A rational local energy for a sum of exponentials

(a) A particle in three dimensions has H = −∇² + V with V = −12e^(−r) − e^(−2r) (ħ²/2m = 1). E₀ is its lowest energy. Bound E₀ by Barta's inequality, with a polynomial factor in the positive function, and by a trial state.
(b) As in (a), with V = −12e^(−r) − 2e^(−2r).
(c) As in (a), with V = −12e^(−r) − 10e^(−2r).

Bounds are rounded outwards (lower ones down, upper ones up). Gaps and percentages come from the rounded numbers as printed.

(a) The ground state has no node, so work among s states. On u = rψ, with u(0) = 0, H acts as −u″ + Vu. Put z = 1 − e^(−r) ∈ (0, 1), so that z′ = 1 − z and V = −13 + 14z − z².

If u > 0 and U = Hu/u, the energy of any gu is ∫u²(g′² + Ug²), so E₀ ≥ inf U.

Take u = φ = z e^(−r). Then
  u′/φ = 1/z − 2
  u″/φ = 4 − 3/z
  U = 3/z − 17 + 14z − z²
  z(U + 13/3) = 3 − 38z/3 + 14z² − z³ = (z − 1/2)²(9 − z) + 4(z − 41/96)² + 47/2304 ≥ 0
so E₀ ≥ −13/3 > −4.3334.

Take u = (1 + 2z)φ with φ = z e^(−3r/2). Then
  u′/φ = 1/z + 3/2 − 7z
  u″/φ = 49z/2 − 71/4
  U = (19/4 − 73z/2 + 27z² − 2z³)/(1 + 2z)
  (1 + 2z)(U + 18/5) = 167/20 − 293z/10 + 27z² − 2z³ = (z − 2/3)²(371/60 − 2z) + (363/20)(z − 5/9)² ≥ 0
so E₀ ≥ −18/5 = −3.6.

Take u = (1 + 37z/20 + 12z²/5)φ with φ = z e^(−17r/10). Then
  u′/φ = 1/z + 1 + 71z/200 − 282z²/25
  u″/φ = −7/(10z) − 199/100 − 70307z/2000 + 6627z²/125
  U = (7/(10z) − 1101/100 + 50207z/2000 − 14829z²/250 + 127z³/4 − 12z⁴/5)/(1 + 37z/20 + 12z²/5)
  z(20 + 37z + 48z²)(U + 323/100) = 14 − 778z/5 + 31079z²/50 − 25782z³/25 + 635z⁴ − 48z⁵ = (z − 13/20)²[(z − 1/4)²(2583/5 − 48z) + 32(z − 133/1600)² + 43351/80000] + 28931/800000 + 63z/5000 ≥ 0
so E₀ ≥ −323/100 = −3.23.

Upper bound. The mean energy of any trial state is at least E₀. The state u = z e^(−ar) has ⟨zⁿ⁺¹⟩/⟨zⁿ⟩ = (n + 3)/(2a + n + 3), and kinetic energy a(a + 1). So ⟨H⟩ = a(a + 1) − 13 + 42/(2a + 3) − 6/((a + 2)(2a + 3)), which has a minimum near a = 1.02, and a = 1 gives E₀ ≤ 2 − 13 + 42/5 − 2/5 = −3.

A more flexible state does better. Take u = (1 + 3z)φ with φ = z e^(−3r/2), so that u′/φ = 1/z + 7/2 − 21z/2. Averaging over the normalized φ², ⟨zⁿ⁺¹⟩/⟨zⁿ⟩ = (n + 3)/(n + 6), so ⟨1/z²⟩ = 10, ⟨1/z⟩ = 5/2, ⟨z⟩ = 1/2, ⟨z²⟩ = 2/7, ⟨z³⟩ = 5/28 and ⟨z⁴⟩ = 5/42. Then
  norm = ⟨1 + 6z + 9z²⟩ = 1 + 3 + 18/7 = 46/7
  kinetic = ⟨1/z² + 7/z − 35/4 − 147z/2 + 441z²/4⟩ = 10 + 35/2 − 35/4 − 147/4 + 63/2 = 27/2
  potential = ⟨−13 − 64z − 34z² + 120z³ − 9z⁴⟩ = −13 − 32 − 68/7 + 150/7 − 15/14 = −481/14
and E₀ ≤ (27/2 − 481/14)/(46/7) = −73/23 < −3.1739.

So −3.2300 ≤ E₀ ≤ −3.1739, a gap of 1.8% of the binding energy. Numerically (uncertified) E₀ ≈ −3.18071. On the same scale the lower bounds −4.3334, −3.6000 and −3.2300 miss it by 36%, 13% and 1.5%, and the upper bounds −3.0000 and −3.1739 by 5.7% and 0.21%.

(b) Put z = 1 − e^(−r) ∈ (0, 1), so that z′ = 1 − z and V = −14 + 16z − 2z².

Take u = φ = z e^(−r). Then
  u′/φ = 1/z − 2
  u″/φ = 4 − 3/z
  U = 3/z − 18 + 16z − 2z²
  z(U + 37/8) = 3 − 107z/8 + 16z² − 2z³ = (z − 1/2)²(143/16 − 2z) + (81/16)(z − 7/18)² ≥ 0
so E₀ ≥ −37/8 = −4.625.

Take u = (1 + 2z)φ with φ = z e^(−3r/2). Then
  u′/φ = 1/z + 3/2 − 7z
  u″/φ = 49z/2 − 71/4
  U = (15/4 − 73z/2 + 30z² − 4z³)/(1 + 2z)
  (1 + 2z)(U + 19/5) = 151/20 − 289z/10 + 30z² − 4z³ = (z − 1/2)²(679/40 − 4z) + (361/40)(z − 23/38)² ≥ 0
so E₀ ≥ −19/5 = −3.8.

Take u = (1 + 39z/20 + 23z²/10)φ with φ = z e^(−7r/4). Then
  u′/φ = 1/z + 23/20 − 33z/80 − 437z²/40
  u″/φ = −3/(5z) − 319/80 − 9993z/320 + 8303z²/160
  U = (3/(5z) − 801/80 + 6377z/320 − 8783z²/160 + 329z³/10 − 23z⁴/5)/(1 + 39z/20 + 23z²/10)
  z(20 + 39z + 46z²)(U + 86/25) = 12 − 2629z/20 + 213089z²/400 − 187927z³/200 + 658z⁴ − 92z⁵ = (z − 7/12)²[(z − 1/4)²(1466/3 − 92z) + 16(z − 1/2)² + 3251/5400 + 119z/600] + 2011/48600 + 6673z/259200 ≥ 0
so E₀ ≥ −86/25 = −3.44.

Upper bound. The state u = z e^(−ar) has ⟨zⁿ⁺¹⟩/⟨zⁿ⟩ = (n + 3)/(2a + n + 3), and kinetic energy a(a + 1). So ⟨H⟩ = a(a + 1) − 14 + 48/(2a + 3) − 12/((a + 2)(2a + 3)), which has a minimum near a = 1.06, and a = 1 gives E₀ ≤ 2 − 14 + 48/5 − 4/5 = −16/5 = −3.2.

So −3.440 ≤ E₀ ≤ −3.200, a gap of 7.1% of the binding energy. Numerically (uncertified) E₀ ≈ −3.3935. On the same scale the lower bounds −4.625, −3.800 and −3.440 miss it by 36%, 12% and 1.4%, and the upper by 5.7%.

(c) Put z = 1 − e^(−r) ∈ (0, 1), so that z′ = 1 − z and V = −22 + 32z − 10z².

Take u = φ = z e^(−3r/2). Then
  u′/φ = 1/z − 5/2
  u″/φ = 25/4 − 4/z
  U = 4/z − 113/4 + 32z − 10z²
  z(U + 57/8) = 4 − 169z/8 + 32z² − 10z³ = (z − 2/5)²(23 − 10z) + (z − 9/16)² + 23/6400 ≥ 0
so E₀ ≥ −57/8 > −7.13.

Take u = (1 + 5z/2)φ with φ = z e^(−2r). Then
  u′/φ = 1/z + 2 − 10z
  u″/φ = 40z − 26
  U = (4 − 63z + 70z² − 25z³)/(1 + 5z/2)
  (2 + 5z)(U + 47/8) = 79/4 − 773z/8 + 140z² − 50z³ = (z − 9/20)²(91 − 50z) + 4(z − 23/40)² ≥ 0
so E₀ ≥ −47/8 > −5.88.

Upper bound, from the last function. Averaging over the normalized φ², ⟨zⁿ⁺¹⟩/⟨zⁿ⟩ = (n + 3)/(n + 7), so ⟨1/z²⟩ = 15, ⟨1/z⟩ = 3, ⟨z⟩ = 3/7, ⟨z²⟩ = 3/14, ⟨z³⟩ = 5/42 and ⟨z⁴⟩ = 1/14. Then
  norm = ⟨1 + 5z + 25z²/4⟩ = 1 + 15/7 + 75/56 = 251/56
  kinetic = ⟨1/z² + 4/z − 16 − 40z + 100z²⟩ = 15 + 12 − 16 − 120/7 + 150/7 = 107/7
  potential = ⟨−22 − 78z + 25z²/2 + 150z³ − 125z⁴/2⟩ = −22 − 234/7 + 75/28 + 125/7 − 125/28 = −551/14
and E₀ ≤ (107/7 − 551/14)/(251/56) = −1348/251 < −5.37.

So −5.88 ≤ E₀ ≤ −5.37, a gap of 9.5% of the binding energy. Numerically (uncertified) E₀ ≈ −5.387. On the same scale the lower bounds −7.13 and −5.88 miss it by 32% and 9.2%, and the upper by 0.32%.